Ground-state bootstrap of coupled anharmonic modes

On the whole of ℝ², with ħ = 1, H = ½(p_x² + p_y²) + V and
  V = 0.5x² + 0.5x⁴ + 0.5y⁴ + 0.5x²y² + 0.5xy².
Bound the ground energy E₀ on both sides.

Bounds, including derived ones, are rounded outwards (lower ones down, upper ones up). Widths, growth factors and percentages come from the printed numbers, and keep two significant digits.

The ground state is invariant under y → −y. The partial derivatives of V are
  V_x = 2x³ + xy² + 0.5y² + x
  V_y = x²y + 2y³ + xy
Stationarity, ⟨[H, O]⟩ = 0, gives
  O = xp_x: ⟨p_x²⟩ = 2⟨x⁴⟩ + ⟨x²y²⟩ + 0.5⟨xy²⟩ + ⟨x²⟩
  O = yp_y: ⟨p_y²⟩ = ⟨x²y²⟩ + 2⟨y⁴⟩ + ⟨xy²⟩
  O = p_x: 2⟨x³⟩ + ⟨xy²⟩ + 0.5⟨y²⟩ + ⟨x⟩ = 0
So E₀ = ⟨ε⟩, with ε = 1.5x⁴ + 1.5x²y² + 1.5y⁴ + 1.25xy² + x².

Every state has ⟨O†O⟩ ≥ 0, and the ground state also has ⟨O†[H, O]⟩ ≥ 0, as O cannot lower its energy. For O = ∂_x + W, with a polynomial W, these are ⟨P⟩ ≥ 0 and ⟨N⟩ ≥ 0, where
  P = xV_x + W² − W_x, N = ½V_xx − 2WV_x + 0.5|∇W|², and likewise in the other variables.

From below:
  O = ∂_x + 1.5x − 0.1x² + 0.3y²: P₁ = 2.01x⁴ + 0.94x²y² + 0.09y⁴ − 0.3x³ + 1.4xy² + 3.25x² + 0.2x − 1.5
  O = ∂_y + 1.1y: P₂ = x²y² + 2y⁴ + xy² + 1.21y² − 1.1
  ε − 0.5P₁ − 0.5P₂ = 0.495x⁴ + 0.53x²y² + 0.455y⁴ + 0.15x³ + 0.05xy² − 0.625x² − 0.605y² − 0.1x + 1.3
This equals 1.02 + vᵀGv, where the positive pivots of G's Gaussian elimination show that it is a sum of squares:
  v = (y², x², x, 1), G = [0.455, 0.265, 0.025, −0.3025; 0.265, 0.495, 0.075, −0.33; 0.025, 0.075, 0.035, −0.05; −0.3025, −0.33, −0.05, 0.28], pivots ≈ 0.46, 0.34, 0.023, 0.0078
Hence E₀ ≥ 1.02.

From above:
  O = ∂_x + 2.1x: N₃ = −8.4x⁴ − 4.2x²y² − 2.1xy² − 1.2x² + 0.5y² + 2.705
  O = ∂_y + 2.1y: N₄ = −4.2x²y² − 8.4y⁴ − 4.2xy² + 0.5x² + 3y² + 0.5x + 2.205
  −ε − 0.25N₃ − 0.24N₄ − 0.01V_x = 0.6x⁴ + 0.558x²y² + 0.516y⁴ − 0.02x³ + 0.273xy² − 0.82x² − 0.85y² − 0.13x − 1.20545
This equals −1.68 + vᵀGv:
  v = (y², x², x, 1), G = [0.516, 0.279, 0.1365, −0.425; 0.279, 0.6, −0.01, −0.44; 0.1365, −0.01, 0.06, −0.065; −0.425, −0.44, −0.065, 0.47455], pivots ≈ 0.52, 0.45, 0.0083, 0.018
Hence E₀ ≤ 1.68.

Give weight 1 to x and y and weight 2 to each momentum. Both conditions, for all O up to a total weight, and stationarity, for products of two such O, form a semidefinite program in the moments. Its least and greatest ⟨H⟩ bound E₀, and its duals are checked exactly. The width between the bounds is relative to the zero-point energy, E₀ − min V ≈ 1.27.

constraints | free moments | lower | upper | width | seconds
⟨V⟩ with position moments only | 8 | −0.0001 | none | — | 0.02
weight 2, without ⟨O†[H, O]⟩ ≥ 0 | 7 | 1.04 | none | — | 0.03
weight 2 (8 operators) | 10 | 1.04 | 1.64 | 0.47 | 0.04
weight 3 (16 operators) | 20 | 1.2685 | 1.296 | 0.022 | 0.08
weight 4 (30 operators) | 30 | 1.2705862 | 1.27092 | 2.6×10⁻⁴ | 0.2
weight 5 (50 operators) | 48 | 1.27059580 | 1.27059618 | 3.0×10⁻⁷ | 0.6

Trial states give E₀ ≤ 1.2739 (Hartree product) and E₀ ≤ 1.27059583 (44 oscillator states a variable). The bootstrap's upper bound passes the first at weight 4.

With constraints left out at weight 4, each bound's distance from the opposite end of the best interval, [1.27059580, 1.27059583], grows by the factor in brackets:

restriction | lower | upper
momenta appear in no product | 1.2644 (×640) | 1.61 (×1000)
⟨O†O⟩ only without momenta | 1.09 (×19000) | 1.303 (×100)
⟨O†[H, O]⟩ ≥ 0 only to weight 3, stationarity kept | 1.2687 (×200) | 1.296 (×78)
⟨O†O⟩ only to weight 3 | 1.2692 (×140) | 1.2772 (×20)
no O of weight 4 acts on x | 1.26988 (×74) | 1.283 (×38)

The same constraints bound other means. The further columns are uncertified.

mean of | certified at weight 4 | a loose optimum at weight 2, without ⟨O†[H, O]⟩ ≥ 0 | Hartree product state
x | [−0.05618, −0.05599] | −0.065 | −0.059
x² | [0.29464, 0.29490] | 0.34 | 0.29
y² | [0.34820, 0.34889] | 0.46 | 0.35
x²y² | [0.09990, 0.10031] | 0.16 | 0.10
x⁴ | [0.24330, 0.24362] | 0.12 | 0.24
p_x² | [0.86692, 0.86719] | 0.74 | 0.87

The covariance of x² and y² is in [−0.00299, −0.00228], so they are anticorrelated. The variance of x is at least 0.291, so the dipole sum rule makes its polarizability at least 4 × 0.291² ≥ 0.338. A Gaussian with variances 0.29 and 0.33, centred at (−0.05, 0), gives E₀ ≤ 1.2878, above the best upper bound by 1.4% of the zero-point energy.